A sum of squares for an Anderson impurity model on the complete bipartite graph of 2 + 4 sites

The operator cᵢσ removes an electron of spin σ, with nᵢσ = c†ᵢσcᵢσ and nᵢ = nᵢ↑ + nᵢ↓. Summing over both spins, over all sites and over the bonds 1–3, 1–4, 1–5, 1–6, 2–3, 2–4, 2–5, 2–6, H = −Σ t(c†ᵢσcⱼσ + h.c.) + Σ U nᵢ↑nᵢ↓ + Σ ε nᵢ. There are N particles. Enclose the lowest eigenvalue E₀ for
  t = 1; U = 8 on site 1 and 0 elsewhere; ε = −6 on site 1 and 0 elsewhere; N = 7

Bounds are rounded outwards (lower ones down, upper ones up). Percentages come from the rounded numbers as printed.

The aim is to write the energy as a constant plus squares A†A, whose means cannot be negative. H is unchanged by complex conjugation, ↑ ↔ ↓ and the site permutations (3 4 5 6) and (3 4). Average the ground state over the group that these generate, and write ≃ between operators that then have equal means. Then H ≃ −12n₁↑ − 16c†₁↑c₃↑ − 16c†₂↑c₃↑ + 8n₁↑n₁↓. Take
  A₁ = 4c₁↑ + 7c₂↑ − 6c₃↑ − 5c₄↑ − 5c₅↑ − 5c₆↑ + 3n₁↓c₁↑
    A₁†A₁ = 16n₁↑ + 49n₂↑ + 36n₃↑ + 25n₄↑ + 25n₅↑ + 25n₆↑ + 33n₁↑n₁↓ + (28c†₁↑c₂↑ − 24c†₁↑c₃↑ − 20c†₁↑c₄↑ − 20c†₁↑c₅↑ − 20c†₁↑c₆↑ − 42c†₂↑c₃↑ − 35c†₂↑c₄↑ − 35c†₂↑c₅↑ − 35c†₂↑c₆↑ + 30c†₃↑c₄↑ + 30c†₃↑c₅↑ + 30c†₃↑c₆↑ + 25c†₄↑c₅↑ + 25c†₄↑c₆↑ + 25c†₅↑c₆↑ + 21n₁↓c†₁↑c₂↑ − 18n₁↓c†₁↑c₃↑ − 15n₁↓c†₁↑c₄↑ − 15n₁↓c†₁↑c₅↑ − 15n₁↓c†₁↑c₆↑ + h.c.) ≃ 16n₁↑ + 49n₂↑ + 111n₃↑ + 56c†₁↑c₂↑ − 168c†₁↑c₃↑ − 294c†₂↑c₃↑ + 330c†₃↑c₄↑ + 33n₁↑n₁↓ + 42n₁↑c†₁↓c₂↓ − 126n₁↑c†₁↓c₃↓
  A₂ = 10c†₁↑ − c†₂↑ + c†₃↑ + c†₄↑ + c†₆↑ − 10n₁↓c†₁↑
    A₂†A₂ = 104 − 100n₁↑ − 100n₁↓ − n₂↑ − n₃↑ − n₄↑ − n₆↑ + 100n₁↑n₁↓ + (10c†₁↑c₂↑ − 10c†₁↑c₃↑ − 10c†₁↑c₄↑ − 10c†₁↑c₆↑ + c†₂↑c₃↑ + c†₂↑c₄↑ + c†₂↑c₆↑ − c†₃↑c₄↑ − c†₃↑c₆↑ − c†₄↑c₆↑ − 10n₁↓c†₁↑c₂↑ + 10n₁↓c†₁↑c₃↑ + 10n₁↓c†₁↑c₄↑ + 10n₁↓c†₁↑c₆↑ + h.c.) ≃ 104 − 200n₁↑ − n₂↑ − 3n₃↑ + 20c†₁↑c₂↑ − 60c†₁↑c₃↑ + 6c†₂↑c₃↑ − 6c†₃↑c₄↑ + 100n₁↑n₁↓ − 20n₁↑c†₁↓c₂↓ + 60n₁↑c†₁↓c₃↓
  A₃ = 4c†₁↑ + 4c†₂↑ + 3c†₃↑ + 3c†₄↑ + 2c†₅↑ + 4c†₆↑
    A₃†A₃ = 70 − 16n₁↑ − 16n₂↑ − 9n₃↑ − 9n₄↑ − 4n₅↑ − 16n₆↑ − (16c†₁↑c₂↑ + 12c†₁↑c₃↑ + 12c†₁↑c₄↑ + 8c†₁↑c₅↑ + 16c†₁↑c₆↑ + 12c†₂↑c₃↑ + 12c†₂↑c₄↑ + 8c†₂↑c₅↑ + 16c†₂↑c₆↑ + 9c†₃↑c₄↑ + 6c†₃↑c₅↑ + 12c†₃↑c₆↑ + 6c†₄↑c₅↑ + 12c†₄↑c₆↑ + 8c†₅↑c₆↑ + h.c.) ≃ 70 − 16n₁↑ − 16n₂↑ − 38n₃↑ − 32c†₁↑c₂↑ − 96c†₁↑c₃↑ − 96c†₂↑c₃↑ − 106c†₃↑c₄↑
  (Σn − 7) ≃ −7 + 2n₁↑ + 2n₂↑ + 8n₃↑, whose mean is 0
Let W = A₁†A₁ + 2A₂†A₂ + 3A₃†A₃ + (Σn − 7), and compare it with the energy term by term:
operator | coefficient in W | in 36H
c†₁↑c₃↑ | −168 + 2·(−60) + 3·(−96) = −576 | −576
c†₂↑c₃↑ | −294 + 2·6 + 3·(−96) = −570 | −576
n₁↑n₁↓ | 33 + 2·100 = 233 | 288
n₁↑ | 16 + 2·(−200) + 3·(−16) + 2 = −430 | −432
c†₁↑c₂↑ | 56 + 2·20 + 3·(−32) = 0 | 0
n₂↑ | 49 + 2·(−1) + 3·(−16) + 2 = 1 | 0
n₁↑c†₁↓c₂↓ | 42 + 2·(−20) = 2 | 0
n₃↑ | 111 + 2·(−3) + 3·(−38) + 8 = −1 | 0
c†₃↑c₄↑ | 330 + 2·(−6) + 3·(−106) = 0 | 0
n₁↑c†₁↓c₃↓ | −126 + 2·60 = −6 | 0
1 | 2·104 + 3·70 − 7 = 411 | 0
So 36H ≃ W − 411 − 2n₁↑ − n₂↑ + n₃↑ − 6c†₂↑c₃↑ + 55n₁↑n₁↓ − 2n₁↑c†₁↓c₂↓ + 6n₁↑c†₁↓c₃↓. As ⟨W⟩ ≥ 0 and products of n's have means in [0, 1] and the other terms in [−½, ½], E₀ ≥ (−411 − 2 − 1 − 3 − 1 − 3)/36 = −421/36 ≥ −11.6945.

For an upper bound, take the product (unnormalized; a ket lists its sites' occupations 0, ↑, ↓ or 2, and its own creation operators stand in the order of those sites, ↑ before ↓):
  |220⟩ − |2↑↓⟩ + |2↓↑⟩ + |202⟩ + 2|↑2↓⟩ + 2|↑↓2⟩ − 2|↓2↑⟩ − 2|↓↑2⟩ + |022⟩ on sites 1, 3 and 6, with ⟨c†₁↑c₃↑⟩ = ⟨c†₁↓c₃↓⟩ = ⟨c†₁↑c₆↑⟩ = ⟨c†₁↓c₆↓⟩ = 2/7, ⟨n₁↑n₁↓⟩ = 4/21, ⟨n₁↑⟩ = ⟨n₁↓⟩ = 4/7
  3|2↑0⟩ − 3|20↑⟩ − 2|↑20⟩ − 2|↑↑↓⟩ − 2|↑↓↑⟩ + 2|↑02⟩ + 4|↓↑↑⟩ − 3|02↑⟩ + 3|0↑2⟩ on sites 2, 4 and 5, with ⟨c†₂↑c₄↑⟩ = ⟨c†₂↓c₄↓⟩ = ⟨c†₂↑c₅↑⟩ = ⟨c†₂↓c₅↓⟩ = 6/17
The blocks are created one after another. Between two of them, hopping has mean 0, and densities are independent. This gives −8·(2/7) − 8·(6/17) = −608/119 from the hopping, 8·(4/21) = 32/21 from the interaction and −12·(4/7) = −48/7 from the site terms. So ⟨H⟩ = −3728/357 ≤ −10.4425.

Hence −11.6945 ≤ E₀ ≤ −10.4425, a gap of 25% of the energy that the trial state gains by hopping (5.109). Numerically (uncertified) E₀ ≈ −10.8336, so the lower bound has 69% of the slack.